Bounds from concavity in the Kondo–Heisenberg model on the dimerized chain at n = 1

Spin-½ electrons move on an infinite one-dimensional lattice with sites A and B in each cell. Each site i also has a localized spin ½, labelled i′. Each cell's bonds, with the far end's cell offset in brackets, are of two types:
  α (strong): A–B, with t = 1, J′ = 0.2
  β (weak): B–A(1), with t = 0.7, J′ = 0.1
Each site has two bonds.

  H = Σ_bonds [−t T_ij + J′ S_i′·S_j′] + Σ_sites J_K S_i·S_i′,

with T_ij = Σ_σ (c†_iσ c_jσ + h.c.) and S_i the spin at i. Here J_K = 6. There is n = 1 electron per site, and e is the ground-state energy per site. Let x = 0.7 be the hopping on the β bonds. What do energy bounds at other values of x prove about w = ⟨∂H/∂x⟩ per site, in any ground state at x = 0.7?

Bounds on e and w are rounded outwards (lower ones down, upper ones up). Gaps come from the printed numbers.

Here w = −0.5⟨T_ij on β bonds⟩, averaged over equivalent terms. The ground state at x = 0.7 is a trial state at any other x, so e(x) ≤ e(0.7) + (x − 0.7)w. A lower bound at a larger x therefore limits w from below, and one at a smaller x from above.

Lower bounds come from Anderson's argument. In a symmetry-averaged state equivalent terms have equal means, so one cell of H has the same mean as any cluster operator h with the same total coefficient for each type of term. That mean is at least the lowest level of h over all particle numbers. All sites are equivalent. The coefficients are optimized on the sites A0 B0 A1, and then on A0 B0 A1 B1 A2, there with T_ij and S_i·S_j allowed on further pairs, in 3 s a point. Sites are named by position, so B1 is site B of cell 1. Upper bounds are from matrix-product states of bond dimension up to 56. The gap between the two is given relative to the energy that the upper bound gains over uncorrelated sites, filled at random so as to minimize just the on-site terms.

At x = 0.7, with sites numbered from 1 as listed, the coefficients on three sites round to
  h = −T_12 − 0.7 T_23 + 0.08 S_1·S_1′ + 11.92 S_2·S_2′ + 0.2 S_1′·S_2′ + 0.1 S_2′·S_3′.
With 0, 1, 2, … electrons the lowest levels are about −0.16, −9.10, −9.174, −9.175, −9.174, −9.10, −0.16. The proved minimum gives e ≥ −9.1755/2 ≥ −4.5878. A separate certificate, not shown, has less rounded coefficients, and its own minimum over all particle numbers gives −4.5877.

At x = 1.4, the coefficients on three sites round to
  h = −T_12 − 1.4 T_23 − 0.007 S_1·S_1′ + 11.853 S_2·S_2′ + 0.154 S_3·S_3′ + 0.2 S_1′·S_2′ + 0.1 S_2′·S_3′.
The levels are about −0.16, −9.21, −9.349, −9.351, −9.349, −9.21, −0.16. The proved minimum gives e ≥ −9.3513/2 ≥ −4.6757.

The table's other lower bounds, including all those on 5 sites, come from separate certificates that are not shown. Unless stated otherwise, what follows uses the better lower bound in each row.
x | lower bound, 3 sites | lower bound, 5 sites | upper bound | uncorrelated sites | gap
0 | −4.5592 | −4.5592 | – | – | –
0.175 | −4.5610 | −4.5610 | – | – | –
0.35 | −4.5663 | −4.5662 | −4.5661 | −4.5000 | 0.15%
0.525 | −4.5752 | −4.5749 | – | – | –
0.7 | −4.5877 | −4.5872 | −4.5870 | −4.5000 | 0.23%
1.05 | −4.6241 | −4.6226 | – | – | –
1.4 | −4.6757 | −4.6733 | −4.6727 | −4.5000 | 0.35%
2.1 | −4.8291 | −4.8237 | – | – | –
2.8 | −5.0565 | −5.0465 | – | – | –

The chords from x = 0.7 are:
  to 0: w ≤ (−4.5870 + 4.5592)/0.7 ≤ −0.039
  to 0.175: w ≤ (−4.5870 + 4.5610)/0.525 ≤ −0.049
  to 0.35: w ≤ (−4.5870 + 4.5662)/0.35 ≤ −0.059
  to 0.525: w ≤ (−4.5870 + 4.5749)/0.175 ≤ −0.069
  to 1.05: w ≥ (−4.6226 + 4.5870)/0.35 ≥ −0.102
  to 1.4: w ≥ (−4.6733 + 4.5870)/0.7 ≥ −0.124
  to 2.1: w ≥ (−4.8237 + 4.5870)/1.4 ≥ −0.170
  to 2.8: w ≥ (−5.0465 + 4.5870)/2.1 ≥ −0.219
So −0.102 ≤ w ≤ −0.069, from x = 1.05 and 0.525. The trial state has −0.080 (uncertified). With three sites the range is −0.106 to −0.067.

At x = 0.35 the best chords go to 0.525 and 0.175: w ≥ (−4.5749 + 4.5661)/0.175 ≥ −0.051 and w ≤ (−4.5661 + 4.5610)/0.175 ≤ −0.029, against −0.040 in the trial state.
At x = 1.4 the best chords go to 2.1 and 1.05: w ≥ (−4.8237 + 4.6727)/0.7 ≥ −0.216 and w ≤ (−4.6727 + 4.6226)/0.35 ≤ −0.143, against −0.167 in the trial state.
Thus w falls by at least 0.092 from x = 0.35 to 1.4. Concavity also fills in the table: e(0.875) is at least the average of −4.5872 and −4.6226, so at least −4.6049, and at most −4.5870 + 0.175 × (−0.069) ≤ −4.5990.